Bounds on the barrier to linearity of GeH₂⁻

GeH₂⁻ lies in the yz plane, with z pointing from Ge along the bisector of its two equal bonds. The geometries, and the symmetries whose lowest states are wanted, are (each labelled in its own group):
∠HGeH | Ge–H | state | configuration
91° | 1.64 Å | ²B₁ in C₂v | 8a₁² 4b₂² 9a₁² 4b₁¹
160° | 1.73 Å | ²B₁ in C₂v | 8a₁² 4b₂² 9a₁² 4b₁¹
180° | 1.49 Å | ²B₃u in D₂h | 6ag² 3b₂u² 3b₁u² 3b₃u¹

At each geometry Ĥ is the Coulomb Hamiltonian of 7 electrons (28 more are frozen) in 6 orbitals: the highest occupied orbitals of restricted Hartree–Fock in aug-cc-pVDZ, and the virtual combinations that complete the STO-3G space by largest overlap. Its rounded integrals define a finite-basis problem, not the continuum one. Bound the energy differences, in mEh, from k Lanczos steps on each Hartree–Fock (HF) determinant. Bounds are rounded outwards. Widths are taken from the printed bounds; other table entries, intermediate steps and diagnostics use unrounded values.

As exceptions, Ritz differences, bounds on differences and percentages based on them come from bounds that are already rounded. The percentage after “at least” is rounded down.

Count each spectrum from its own HF energy (−2076.464 Eh at 91°), so that the first Lanczos element is a₁ = 0. Later diagonal elements are a_k, and off-diagonal ones b_k. β is the second level rounded down, proved by an untimed Cholesky factorization of the whole matrix with its lowest state lifted. Percentages are the largest uncertified weights of excitations.
∠HGeH | HF energy | states | second level | β | largest part of b₁² | b₁ | a₂ | b₂
91° | 0 | 49 | 69% 4b₂ → 5b₂ | 366 | 20% 4b₂ 9a₁ → 5b₂ 10a₁ | 174.93 | 1119.85 | 308.76
160° | 91.77024 | 49 | 93% 9a₁ → 10a₁ | 112 | 23% 4b₂ 9a₁ → 10a₁ 5b₂ | 179.79 | 968.58 | 377.84
180° | 107.88975 | 27 | 91% 3b₁u² → 7ag² | 371 | 32% 6ag 3b₂u → 7ag 4b₂u | 186.09 | 1147.25 | 445.42

The lowest Ritz value U is an upper bound, and Temple's U − σ²/(β − U) a lower one. Lehmann's, the best from the same moments, is the lowest level after adding the diagonal element that makes β an eigenvalue. Take k = 2. At 91°, U = 1119.85/2 − √(1119.85²/4 + 174.93²) ≈ −26.69, with the residual σ = 308.76×26.69/√(174.93² + 26.69²) = 46.57, so Temple gives −26.69 − 46.57²/392.69 ≈ −32.3. Lehmann's extra element is 366 + 308.76²/(1119.85 − 366 + 174.93²/366) = 479.8, which gives −31.8. At 180°, U = 1147.25/2 − √(1147.25²/4 + 186.09²) ≈ −29.43, with the residual σ = 445.42×29.43/√(186.09² + 29.43²) = 69.58, so Temple gives −29.43 − 69.58²/400.43 ≈ −41.6. Lehmann's extra element is 371 + 445.42²/(1147.25 − 371 + 186.09²/371) = 599.2, which gives −39.6.

To enclose the difference between 180° and 91° (uncertified, 102.4), start from that of the HF energies, add a bound on the first one's correlation energy, and subtract the opposite bound on the second's. The correlation energies shown use Lehmann's bound:
k | ms | correlation, 91° | correlation, 180° | Ritz difference (no bound) | Temple | Lehmann | width/difference
1 | 0.6 | [−83.7, 0] | [−93.4, 0] | 107.9 | [14.4, 191.6] | [14.4, 191.6] | 1.7
2 | 0.9 | [−31.8, −26.6] | [−39.6, −29.4] | 105.1 | [92.8, 110.8] | [94.8, 110.3] | 0.15
3 | 1 | [−28.76, −28.07] | [−34.9, −32.8] | 103.16 | [100.15, 104.01] | [101.05, 103.85] | 0.027
4 | 1 | [−28.44, −28.31] | [−34.03, −33.61] | 102.59 | [101.96, 102.77] | [102.16, 102.72] | 0.0055
6 | 2 | [−28.401, −28.395] | [−33.850, −33.840] | 102.44 | [102.431, 102.456] | [102.434, 102.451] | 0.00017

Against the uncertified −28.400 and −33.846, the printed upper bounds at k = 4 are off by 0.09 and 0.236, which cancel to 0.146 in their difference. In the enclosure they add, along with Lehmann's 0.04 and 0.184, to 0.55 before its own rounding. The first row to prove that 180° lies above 91° is k = 1. Correlation within this space lowers the difference by at least 5.0%.

∠HGeH | largest weights (uncertified) | correlation, k = 6 | above 91° | kJ/mol | CCSD(T), kJ/mol
91° | 97% ROHF | [−28.401, −28.395] | 0 | 0 | 0
160° | 95% ROHF and 1.2% 4b₂ 9a₁ → 10a₁ 5b₂ | [−37.240, −37.149] | [82.925, 83.023] | [217.71, 217.98] | 212
180° | 96% ROHF and 1.6% 3b₂u² → 7ag² | [−33.850, −33.840] | [102.434, 102.451] | [268.94, 268.99] | 259.7

No other symmetry of the same spin in this space falls below these bounds. So in this model any path from 91° through the 180° geometry climbs at least 268.94 kJ/mol; other paths are not bounded. The last column, uncertified, correlates the valence electrons in all of aug-cc-pVDZ. It puts 180° 3.4% below the middle of its interval.